Gap between bands −2 and −1 in the continuum model of graphene twisted by 1.25°

Write wave vectors in the basis of two unit moiré reciprocal vectors, the second 60° anticlockwise of the first, so that G has integer entries and K = (1/3, 1/3). In one valley and in meV, layer 1 has 375 σ·p with p = k + G + K, and layer 2 has 375 σ·p with p = k + G − K. Tunnelling from 2 to 1 is T = Σ (70 + 100 σ·n) exp(iq·r), over q = (−1/3, −1/3), (2/3, −1/3), (−1/3, 2/3), where n is q's direction turned anticlockwise by 90°. Number the bands in order as …, −1, 1, …, continuing from the bare cones. Bound Δ = min E₋₁(k) − max E₋₂(k).

Bounds, including those on ‖W‖ and |k| below, are rounded outwards (lower ones down, upper ones up). Percentages and bounds on Δ come from the printed numbers.

T is 70 times one sum of three phases on its diagonal, and 100 times two others off it, and the three sums' squared sizes add up to 9. So W, which is all of H but the kinetic term, has ‖W‖ ≤ 3√(70² + 100²) ≤ 367.

H has no lowest level, so a truncated matrix A gives no bound by itself. In the window |E| < 170, and for |k| ≤ 0.578, an omitted wave keeps a margin d = 375(|G ± K| − 0.578) − 367 − 170. If every d is positive, the omitted block of H − E has an inverse between ±1/d, even while W is being switched on. So by the Schur complement, with N states kept, bands −2 and −1 lie between levels N/2 − 1 and N/2 of A − R and the same levels of A + R, where R = Σ W|p⟩⟨p|W/d over the omitted states. A bound counts only if it falls inside the window. Where a coarse search puts the edges:

states | least d | E₋₂ at (1/6, 0), in A | certified | E₋₁ at Γ, in A | certified
24 | 375(√(7/3) − 0.578) − 537 ≈ −181 | −75.89 | no bound | −35.27 | no bound
48 | 375(√(13/3) − 0.578) − 537 ≈ 27 | −74.86 | [−84, 34] | −34.49 | [−49, 47]
108 | 375(√(25/3) − 0.578) − 537 ≈ 329 | −74.777 | [−74.780, −74.774] | −34.486 | [−34.490, −34.483]

In A, E₋₂ is too low with 24 or 48 states, and E₋₁ is too low with 24 states. Threefold rotations leave 1/3 of the zone, a polygon with corners Γ = (0, 0), M′ = (1/2, −1/2), M = (0, 1/2), K′ = (2/3, −1/3) and K = (1/3, 1/3).

k | bare cones | E₋₂ | E₋₁
Γ | −217, −217 | [−78.2, −78.1] | [−34.5, −34.4]
M′ | −108, −108 | [−138.2, −138.0] | [−12.0, −11.8]
K | −217, 0 | [−145.3, −145.1] | [−0.1, 0.1]
K′ | −217, 0 | [−145.3, −145.1] | [−0.1, 0.1]

A is affine in k. On a triangle, the top Ritz value of A + R in the centre's states up to band −2 is convex, and so greatest at a corner. Six triangles give E₋₂ ≤ −39.0:

corners | top Ritz value there
Γ, M, (1/6, 1/6) | −43.5, −132.0, −98.8
Γ, (1/3, −1/6), K | −39.0, −65.4, −126.0
Γ, M′, (1/3, −1/6) | −43.5, −132.0, −98.8
(1/6, 1/6), M, K | −100.8, −131.4, −137.2
(1/3, −1/6), M′, K′ | −100.8, −131.4, −137.2
(1/3, −1/6), K′, K | −84.6, −129.0, −105.3

For E₋₁, add to A − R a large multiple of the projector on the centre's states up to band −2. By its rank, the least eigenvalue is still at most the level that bounds E₋₁. That is concave, and so least at a corner. Six triangles give E₋₁ ≥ −58.0:

corners | least eigenvalue there
Γ, M, (1/6, 1/6) | −58.0, −25.6, −16.4
Γ, (1/3, −1/6), K | −52.7, −44.6, −37.4
Γ, M′, (1/3, −1/6) | −58.0, −25.6, −16.4
(1/6, 1/6), M, K | −18.6, −19.7, −8.9
(1/3, −1/6), M′, K′ | −18.6, −19.7, −8.9
(1/3, −1/6), K′, K | −25.7, −20.7, −46.9

Conversely, E₋₂ ≥ −72.216 at about (0.102, 0), found by the bisection below, and E₋₁ ≤ −34.483 at Γ, so Δ ≤ 37.733. The slack is the distance to that, as a share of its size. Now bisect the worst cell repeatedly, each half keeping its parent's bound if that is better.

triangles | max E₋₂ ≤ | min E₋₁ ≥ | Δ ≥ | slack | time
6 + 6 | −39.0 | −58.0 | −19.0 | 150% | 0.3 s
24 + 24 | −70.3 | −39.1 | 31.2 | 17% | 1.2 s
100 + 100 | −72.202 | −34.490 | 37.712 | 0.056% | 4.9 s

So 37.712 ≤ Δ ≤ 37.733 meV. Discarding the cells whose bounds rule them out puts the maximum within 0.030 of (0.102, 0) and the minimum within 0.0091 of Γ, up to symmetry, so the gap is indirect.